Ising chain of seven spins with a mode that reaches one spin

With Pauli matrices X, Y, Z, and no cut-off on the quanta, whose energy is the unit,
H = h + a†a + gV(a + a†), g = 1.5,
h = X₁ + X₂ + X₃ + X₄ + X₅ + X₆ + X₇ + Z₁Z₂ + Z₂Z₃ + Z₃Z₄ + Z₄Z₅ + Z₅Z₆ + Z₆Z₇,
V = Z₆.
Enclose the lowest energy E.

Bounds are rounded outwards (lower ones down, upper ones up). Gaps come from the printed numbers.

h has the lowest level −8.567. With |A|² = A†A, dropping |a + gV|² leaves h − 2.25V² ≥ −10.817, where
V² = 1.
The bound ignores the commutators
C = [h, V] = −2iY₆,
D = [V, C] = −4X₆,
C†C = 4.

Eigenstates have ⟨[H, Va]⟩ = ⟨(C − V)a − gV²⟩ = 0. Adding cg times this and its adjoint turns the square into |a + g(1 − c)V − gcC|², and leaves h − g²[(1 + c²)V² − c(1 − c)D + c²C†C]. Its lowest level, a lower bound on E for any c, is at least −10.643 at c = 0.03, −10.555 at 0.05, −10.441 at 0.1, −10.564 at 0.15 and −10.900 at 0.2 (near the best of eleven values tried, 50 ms in all). For c = 0.1 the operator is
h − 2.2725V² + 0.2025D − 0.0225C†C = −2.3625 + X₁ + X₂ + X₃ + X₄ + X₅ + X₇ + 0.19X₆ + Z₁Z₂ + Z₂Z₃ + Z₃Z₄ + Z₄Z₅ + Z₅Z₆ + Z₆Z₇.

The adiabatic bound works with the coordinate q = (a + a†)/2 instead. The zero-point energy of an oscillator of frequency κ gives a†a ≥ (1 − κ²)q² − (1 − κ)/2, and what is left can be minimized at each q. The lowest level of h + 3qV is concave in q, so it lies above its chords, and its slope is at most 3 in size. At q = 0, ±0.25, …, ±1.75 it is at least −8.567, −9.014, −9.687, −10.398, −11.124, −11.857, −12.595, −13.335. With κ = 0.1 the worst piece is −8.167 − 2.952q + 0.99q² − 0.45, at q ≈ 1.491, so E ≥ −10.818. A finer and wider grid gives −10.817 at κ = 0.1, and a coherent state at q = 1.5 gives E ≤ −10.344.

Ritz gives −9.368 with 1 quantum, −9.803 with 2, −10.216 with 4 and −10.3531 with 8. From below, E ≥ x if every 128×128 pivot Fₙ = h + n − x − (n + 1)g²VFₙ₊₁⁻¹V is positive, where a completed square shows Fₙ ≥ n/2 for large n. With that and Ritz at 26 quanta, E is in [−10.3553905, −10.3553904] (0.5 s). Relative to the shift from h's level (≈ 1.79) the gaps are 26% (square), 4.8% (commutator) and 26% (adiabatic).

uncertified means | h | D
lowest level at c = 0 | −8.57 | 2.95
at c = 0.1 | −8.42 | 1.67
Ritz state, with ⟨a†a⟩ ≈ 2.1 | −8.18 | 0.75

As g varies, with the lower bounds on the left:
g | square | commutator (c) | adiabatic (κ) | E | coherent state
0.375 | −8.708 | −8.671 (0.2) | −8.743 (0.75) | [−8.641, −8.640] | −8.566
0.75 | −9.130 | −8.992 (0.15) | −9.173 (0.4) | [−8.899, −8.898] | −8.785
1.125 | −9.833 | −9.563 (0.15) | −9.854 (0.2) | [−9.448, −9.447] | −9.404
1.5 | −10.817 | −10.441 (0.1) | −10.817 (0.1) | [−10.356, −10.355] | −10.344
2.25 | −13.630 | −13.148 (0.05) | −13.604 (0.05) | [−13.118, −13.117] | −13.113
3 | −17.567 | −17.066 (0.03) | −17.534 (0.05) | [−17.037, −17.036] | −17.035